Intermediate Hamiltonians for the exponential-cosine screened Coulomb potential in two dimensions

In the continuum in two dimensions, H = −½∇² + V(r) in atomic units, with V(r) = −e^(−0.5r) cos(0.5r)/r. Bound the lowest level E with m = 0, by splitting off a solvable Coulomb Hamiltonian H₀ and projecting the rest on N functions. Errors, in brackets, are relative to the binding energy.

Bounds are rounded outwards (lower ones down, upper ones up), and the Sturmians' κ and Z in the safe direction. Errors come from the printed numbers.

Write H = H₀ + W with W > 0. By Cauchy–Schwarz, W ≥ Σ|i⟩(B⁻¹)ᵢⱼ⟨j| for any N functions, where Bᵢⱼ = ⟨i|1/W|j⟩. Bazley takes H₀'s lowest eigenstates, so the levels are bounded below by those of an N×N matrix, but capped at the first level of H₀ that is left out. Ritz's upper bound uses ⟨i|W|j⟩ in place of B⁻¹. Integrals and eigenvalues are enclosed in interval arithmetic, and errors are measured from the middle of a validated node count's interval. The tables give that matrix's lowest eigenvalue, the cap, and the resulting bounds.

For m = 0, −1.5123063 < E < −1.5123062. The base potential −1/r leaves W = 1/r − cos(0.5r)e^(−0.5r)/r. H₀'s levels begin −2, −2/9 and −0.08, and its first two reduced radial functions are √r e^(−2r) and (1 − 4r/3)√r e^(−2r/3). In the first, ⟨1/W⟩ ≈ 2.052347, whose inverse 0.487247 replaces ⟨W⟩ = 20/41 ≈ 0.487805. For N = 2, with normalized functions, B ≈ [[2.052347, −0.04486788], [−0.04486788, 3.581237]] and B⁻¹ ≈ [[0.487381, 0.00610619], [0.00610619, 0.279310]].
N | matrix's lowest | cap | lower | Ritz
1 | −1.512753 | −2/9 | −1.51276 (0.030%) | −1.51219 (0.0077%)
2 | −1.512643 | −0.08 | −1.51265 (0.023%) | −1.512242 (0.0042%)
3 | −1.512624 | −2/49 | −1.51263 (0.021%) | −1.512249 (0.0038%)
4 | −1.512618 | −2/81 | −1.51262 (0.021%) | −1.512251 (0.0037%)
6 | −1.512613 | −2/169 | −1.51262 (0.021%) | −1.512253 (0.0035%)

Bound Coulomb states are not complete, but the Sturmians Sₙ, which are √r e^(−κr) times Laguerre polynomials orthonormal in the weight 1/r, are. With a base −Z/r, they make H₀ + ½κ² diagonal, with entries κ(n + 0.5) − Z for n = 0, 1, …. Projecting W on Sₙ/r then proves E ≥ −½κ² if that diagonal plus B⁻¹ is positive, and no omitted entry is negative. Any Z ≥ 1 keeps W positive, and Z is taken about as large as the omitted entries allow. The Ritz column uses its own κ, at which −½κ² is its result. For N = 1, κ = 1.73954 and Z = 2.6 give the entries −1.73023 and 0.00931, and B⁻¹ ≈ 1.73023084 lifts the first to 8.4×10⁻⁷. For N = 2, κ = 1.7391471 and Z = 4.3 give the entries −3.43042645, −1.69127935 and 0.04786775. Then B ≈ [[0.291163676848, 0.0104844875468], [0.0104844875468, 0.272892362341]], and the sum [[0.00882594922, −0.132135611], [−0.132135611, 1.97824575]] has determinant 7.7×10⁻⁸.
N | κ | Z | lower | Sturmian Ritz | time
1 | 1.73954 | 2.6 | −1.51300 (0.046%) | −1.475 (2.5%) | 50 ms
2 | 1.7391471 | 4.3 | −1.512317 (0.00071%) | −1.51167 (0.042%) | 0.2 s
From below, two Sturmians beat the best result with six bound states.